Temple's inequality for two electrons on a triangle with a tail

The bonds ⟨ij⟩ are 1–2, 1–3, 2–3, 3–4. An up and a down electron hop with amplitude −t, and have energy U on the same site and V on bonded sites. Enclose the lowest eigenvalue E₀ for
  (a) t = 2; U = 2; V = −1
  (b) t = 2 on 1–2, 3–4 and 1 elsewhere; U = −2; V = −1
  (c) t = 2 on 3–4 and 1 elsewhere; U = 4; V = −2

Bounds on energies and overlaps are rounded outwards (lower ones down, upper ones up). Percentages come from the rounded numbers as printed.

(a) Let ψ depend on the particles' sites, in the order named. No off-diagonal element is positive, so by Perron–Frobenius some ground state is nonnegative and has every symmetry. Up to the site permutation (1 2), and exchanging the electrons, the amplitudes (with their weights) are ψ₁ on [1,1] (2), ψ₂ on [1,2] (2), ψ₃ on [1,3] (4), ψ₄ on [1,4] (4), ψ₅ on [3,3] (1), ψ₆ on [3,4] (2), ψ₇ on [4,4] (1). The weight w counts the configurations that share an amplitude. H is symmetric for the squared norm Σ wψ², and ⟨H⟩ = Σ wψ(Hψ)/Σ wψ². On the amplitudes, H acts as
  (Hψ)₁ = 2ψ₁ − 4ψ₂ − 4ψ₃
  (Hψ)₂ = −4ψ₁ − ψ₂ − 4ψ₃
  (Hψ)₃ = −2ψ₁ − 2ψ₂ − 3ψ₃ − 2ψ₄ − 2ψ₅
  (Hψ)₄ = −2ψ₃ − 2ψ₄ − 2ψ₆
  (Hψ)₅ = −8ψ₃ + 2ψ₅ − 4ψ₆
  (Hψ)₆ = −4ψ₄ − 2ψ₅ − ψ₆ − 2ψ₇
  (Hψ)₇ = −4ψ₆ + 2ψ₇

Delete row and column 3. What is left maps (1, 1, 3, 3, 5, 3) to (−2, −5, −16, −14, −29, −14), so none of its levels is below the smallest entry-by-entry ratio of the second vector to the first (Barta). By interlacing, the second level of these equations is at least β = −29/5. Then ⟨(H − E₀)(H − β)⟩ ≥ 0 gives E₀ ≥ ⟨H⟩ − σ²/(β − ⟨H⟩), for a state of variance σ² with ⟨H⟩ < β (Temple), while E₀ ≤ ⟨H⟩.

ψ = (3, 3, 4, 2, 4, 2, 1) has Hψ = (−22, −31, −36, −16, −32, −20, −6), and
  ⟨ψ|ψ⟩ = 18 + 18 + 64 + 16 + 16 + 8 + 1 = 141
  ⟨ψ|Hψ⟩ = −132 − 186 − 576 − 128 − 128 − 80 − 6 = −1236
  ⟨Hψ|Hψ⟩ = 968 + 1922 + 5184 + 1024 + 1024 + 800 + 36 = 10958
So ⟨H⟩ = −1236/141 = −412/47 ≤ −8.7659 and σ² = 10958/141 − (1236/141)² ≈ 0.8743. In terms of the three sums, Temple's bound is (β⟨ψ|Hψ⟩ − ⟨Hψ|Hψ⟩)/(β⟨ψ|ψ⟩ − ⟨ψ|Hψ⟩), so E₀ ≥ [−(29/5)·(−1236) − 10958]/[−(29/5)·141 + 1236] ≥ −9.0608.

ψ = (11, 14, 16, 7, 15, 8, 3) has Hψ = (−98, −122, −142, −62, −130, −72, −26), and
  ⟨ψ|ψ⟩ = 242 + 392 + 1024 + 196 + 225 + 128 + 9 = 2216
  ⟨ψ|Hψ⟩ = −2156 − 3416 − 9088 − 1736 − 1950 − 1152 − 78 = −19576
  ⟨Hψ|Hψ⟩ = 19208 + 29768 + 80656 + 15376 + 16900 + 10368 + 676 = 172952
So ⟨H⟩ = −19576/2216 = −2447/277 ≤ −8.8339 and σ² = 172952/2216 − (19576/2216)² ≈ 0.0085. Then E₀ ≥ [−(29/5)·(−19576) − 172952]/[−(29/5)·2216 + 19576] ≥ −8.8368. This state's squared overlap with the ground state is at least (β − ⟨H⟩)/(β − E₀) (Eckart), and so by the lower bound at least 0.999.

Hence −8.8368 ≤ E₀ ≤ −8.8339, a gap of 0.037% of the trial energy's depth below the best unsymmetrized configuration (at −1). Numerically (uncertified) E₀ ≈ −8.83467, so the lower bound has 73% of the slack.

(b) Now
  (Hψ)₁ = −2ψ₁ − 4ψ₂ − 2ψ₃
  (Hψ)₂ = −4ψ₁ − ψ₂ − 2ψ₃
  (Hψ)₃ = −ψ₁ − ψ₂ − 3ψ₃ − 2ψ₄ − ψ₅
  (Hψ)₄ = −2ψ₃ − 2ψ₄ − ψ₆
  (Hψ)₅ = −4ψ₃ − 2ψ₅ − 4ψ₆
  (Hψ)₆ = −2ψ₄ − 2ψ₅ − ψ₆ − 2ψ₇
  (Hψ)₇ = −4ψ₆ − 2ψ₇

Delete row and column 3. What is left maps (1, 1, 1, 2, 2, 2) to (−6, −5, −4, −12, −12, −12), so β = −6.

ψ = (2, 2, 2, 1, 2, 1, 1) has Hψ = (−16, −14, −14, −7, −16, −9, −6), and
  ⟨ψ|ψ⟩ = 8 + 8 + 16 + 4 + 4 + 2 + 1 = 43
  ⟨ψ|Hψ⟩ = −64 − 56 − 112 − 28 − 32 − 18 − 6 = −316
  ⟨Hψ|Hψ⟩ = 512 + 392 + 784 + 196 + 256 + 162 + 36 = 2338
So ⟨H⟩ = −316/43 ≤ −7.3488 and σ² = 2338/43 − (316/43)² ≈ 0.3667. Then E₀ ≥ [−6·(−316) − 2338]/[−6·43 + 316] = −221/29 ≥ −7.6207.

ψ = (11, 10, 10, 5, 13, 7, 5) has Hψ = (−82, −74, −74, −37, −94, −53, −38), and
  ⟨ψ|ψ⟩ = 242 + 200 + 400 + 100 + 169 + 98 + 25 = 1234
  ⟨ψ|Hψ⟩ = −1804 − 1480 − 2960 − 740 − 1222 − 742 − 190 = −9138
  ⟨Hψ|Hψ⟩ = 13448 + 10952 + 21904 + 5476 + 8836 + 5618 + 1444 = 67678
So ⟨H⟩ = −9138/1234 = −4569/617 ≤ −7.4051 and σ² = 67678/1234 − (9138/1234)² ≈ 0.0076. Then E₀ ≥ [−6·(−9138) − 67678]/[−6·1234 + 9138] = −6425/867 ≥ −7.4107. This state's squared overlap with the ground state is at least 0.996.

Hence −7.4107 ≤ E₀ ≤ −7.4051, a gap of 0.10% of the trial energy's depth below the best unsymmetrized configuration (at −2). Numerically E₀ ≈ −7.40647, so the lower bound has 76% of the slack.

(c) Now
  (Hψ)₁ = 4ψ₁ − 2ψ₂ − 2ψ₃
  (Hψ)₂ = −2ψ₁ − 2ψ₂ − 2ψ₃
  (Hψ)₃ = −ψ₁ − ψ₂ − 3ψ₃ − 2ψ₄ − ψ₅
  (Hψ)₄ = −2ψ₃ − ψ₄ − ψ₆
  (Hψ)₅ = −4ψ₃ + 4ψ₅ − 4ψ₆
  (Hψ)₆ = −2ψ₄ − 2ψ₅ − 2ψ₆ − 2ψ₇
  (Hψ)₇ = −4ψ₆ + 4ψ₇

Delete row and column 3. What is left maps (1, 1, 1, 1, 2, 1) to (2, −4, −3, −4, −10, −4), so β = −5.

ψ = (1, 2, 3, 2, 2, 3, 1) has Hψ = (−6, −12, −18, −11, −16, −16, −8), and
  ⟨ψ|ψ⟩ = 2 + 8 + 36 + 16 + 4 + 18 + 1 = 85
  ⟨ψ|Hψ⟩ = −12 − 48 − 216 − 88 − 32 − 96 − 8 = −500
  ⟨Hψ|Hψ⟩ = 72 + 288 + 1296 + 484 + 256 + 512 + 64 = 2972
So ⟨H⟩ = −500/85 = −100/17 ≤ −5.8823 and σ² = 2972/85 − (500/85)² ≈ 0.3626. Then E₀ ≥ [−5·(−500) − 2972]/[−5·85 + 500] = −472/75 ≥ −6.2934.

ψ = (4, 8, 12, 7, 9, 10, 4) has Hψ = (−24, −48, −71, −41, −52, −60, −24), and
  ⟨ψ|ψ⟩ = 32 + 128 + 576 + 196 + 81 + 200 + 16 = 1229
  ⟨ψ|Hψ⟩ = −192 − 768 − 3408 − 1148 − 468 − 1200 − 96 = −7280
  ⟨Hψ|Hψ⟩ = 1152 + 4608 + 20164 + 6724 + 2704 + 7200 + 576 = 43128
So ⟨H⟩ = −7280/1229 ≤ −5.9235 and σ² = 43128/1229 − (7280/1229)² ≈ 0.0039. Then E₀ ≥ [−5·(−7280) − 43128]/[−5·1229 + 7280] = −6728/1135 ≥ −5.9278. This state's squared overlap with the ground state is at least 0.995.

Hence −5.9278 ≤ E₀ ≤ −5.9235, a gap of 0.11% of the trial energy's depth below the best unsymmetrized configuration (at −2). Numerically E₀ ≈ −5.92414, so the lower bound has 85% of the slack.